13 strictly correlated electrons in a dome-shaped dot with a power-law core

In the continuous plane, 13 electrons have a density ρ that is the sum of a part ∝ (1 + r²/4)⁻⁴, holding 1, and a part ∝ (1 − r²/100) for r < 10, holding 12. Pairs at distance d repel with w = 1/d. V is the least mean repulsion of any plan, a joint distribution of the 13 positions with density ρ.

Bounds on V are rounded outwards (lower ones down, upper ones up), and percentages come from the printed numbers unless stated otherwise.

A first bound uses only ∫r²ρ = 1·2 + 12·(100/3) = 402. As Σ_{i<j} d² = 13Σ|r_i|² − |Σr_i|², the mean d² of the 78 pairs is at most (1/6)·402 = 67, and since w is falling and convex in d², V is at least 78 times w at that d²: V ≥ 9.5.

Upper bounds. The mean number N(r) within r is 1, 2, … at r = 1.25, 2.16, 2.98, 3.67, 4.29, 4.86, 5.41, 5.95, 6.50, 7.07, 7.69, 8.43. Cut ρ into 2600 thin annuli of equal weight, deal them into 200 equally likely configurations, optimize each one's angles and rotate it at random. Placing electrons at N(r) = t, 1 + t, 2 + t, … for 0 < t < 1 gives V ≤ 12.5127, the zigzag t, 2 − t, 2 + t, 4 − t, 4 + t, … gives 12.4708, and annealing the deal gives 12.4634 (12 s).

Lower bounds. Suppose w ≥ g = u(r) + u(r′) + Σ_{l≤L} K_l(r, r′) cos lθ at all radii and mutual angles θ, where each kernel K_l is positive semidefinite. Summed over all pairs and self-pairs, its term is a sum of squared multipole moments, which average at least those of ρ (zero for l > 0). So V ≥ 12∫ρu + ½∬ρρK₀ − ½Σ∫ρK_l(r, r). A semidefinite program finds g in 20 radial splines, and interval arithmetic checks it everywhere, lowering it slightly where needed. Gaps to the best plan are relative to its repulsion:
L | unknowns | V ≥ | gap | time | g at r = r′ = 5.1
0 | 210 | 8.9969 | 28% | 6 s | 0.098
1 | 420 | 11.2461 | 9.8% | 8 s | 0.138 + 0.059 cos θ
2 | 630 | 12.0077 | 3.7% | 12 s | 0.161 + 0.091 cos θ + 0.028 cos 2θ
3 | 840 | 12.3005 | 1.3% | 15 s | 0.177 + 0.115 cos θ + 0.047 cos 2θ + 0.015 cos 3θ
4 | 1050 | 12.4116 | 0.42% | 15 s | 0.187 + 0.131 cos θ + 0.059 cos 2θ + 0.025 cos 3θ + 0.008 cos 4θ
6 | 1470 | 12.4528 | 0.085% | 29 s | 0.195 + 0.143 cos θ + 0.069 cos 2θ + 0.033 cos 3θ + 0.014 cos 4θ + 0.005 cos 5θ + 0.001 cos 6θ
8 | 1890 | 12.4531 | 0.083% | 46 s | 0.195 + 0.143 cos θ + 0.069 cos 2θ + 0.033 cos 3θ + 0.014 cos 4θ + 0.005 cos 5θ + 0.001 cos 6θ
Terms of g under 0.0005 in size are left out.

So 12.4531 ≤ V ≤ 12.4634. What follows is uncertified. In the best plan, multipole fluctuations account for 5% of the unrounded gap (l = 0), 4% (l = 1), 8% (l = 2), 8% (l = 3), 5% (l = 4) and 2% (l = 6). The rest is any other l, w − g on the plan's pairs, and discretization.

The bound's derivative approximates the Kantorovich potential v = δV/δρ; a trap −v would balance the repulsion. The last three columns are averages over the best plan, for an electron at r and for the count within r:
r | N(r) | ρ | v − v(9.3) | r² × outward force | distance to nearest neighbour | count's variance
0.47 | 0.20 | 0.27 | 1.73 | 0.02 | 2.5 | 0.2
0.88 | 0.60 | 0.19 | 1.67 | 0.13 | 2.5 | 0.2
2.1 | 1.93 | 0.085 | 1.41 | 1.01 | 2.6 | 0.3
3.1 | 3.17 | 0.071 | 1.19 | 2.02 | 3.1 | 0.2
4 | 4.52 | 0.065 | 1.00 | 3.40 | 3.4 | 0.4
4.8 | 5.89 | 0.059 | 0.831 | 5.04 | 3.8 | 0.3
5.5 | 7.16 | 0.053 | 0.681 | 6.46 | 4.0 | 0.4
6.2 | 8.45 | 0.047 | 0.534 | 7.91 | 4.1 | 0.3
6.9 | 9.71 | 0.040 | 0.394 | 9.20 | 4.4 | 0.5
7.8 | 11.16 | 0.030 | 0.230 | 10.43 | 4.7 | 0.6
8.8 | 12.39 | 0.017 | 0.0706 | 11.30 | 5.2 | 0.5
9.3 | 12.78 | 0.010 | 0 | 11.63 | 5.4 | 0.2

How closely the rounded series for g follow w at r = r′ = 5.1 (rounded and not yet lowered, they can slightly exceed it):
θ | w | L = 2 | L = 4 | L = 8
15° | 0.751 | 0.273 | 0.386 | 0.425
30° | 0.379 | 0.254 | 0.326 | 0.341
45° | 0.256 | 0.225 | 0.254 | 0.255
60° | 0.196 | 0.193 | 0.194 | 0.196
75° | 0.161 | 0.160 | 0.156 | 0.161
90° | 0.139 | 0.133 | 0.136 | 0.139
105° | 0.124 | 0.113 | 0.124 | 0.124
120° | 0.113 | 0.102 | 0.113 | 0.114
150° | 0.101 | 0.096 | 0.099 | 0.102
180° | 0.098 | 0.098 | 0.098 | 0.098

Each program's dual is a relaxed pair distribution. In any plan 13 + 2⟨Σ_{i<j} cos lθ⟩ is a mean square, but these distributions need to keep it nonnegative only for l ≤ L:
l | L = 2 | L = 4 | L = 8 | plan
1 | 0.2 | 0.4 | 0.4 | 0.4
2 | 1.1 | 0.7 | 1.2 | 1.1
3 | −120 | 1.8 | 1.0 | 1.2
4 | 56 | 8 | 11 | 13
5 | 24 | −62 | 4 | 1.7
6 | 117 | 62 | 2.9 | 3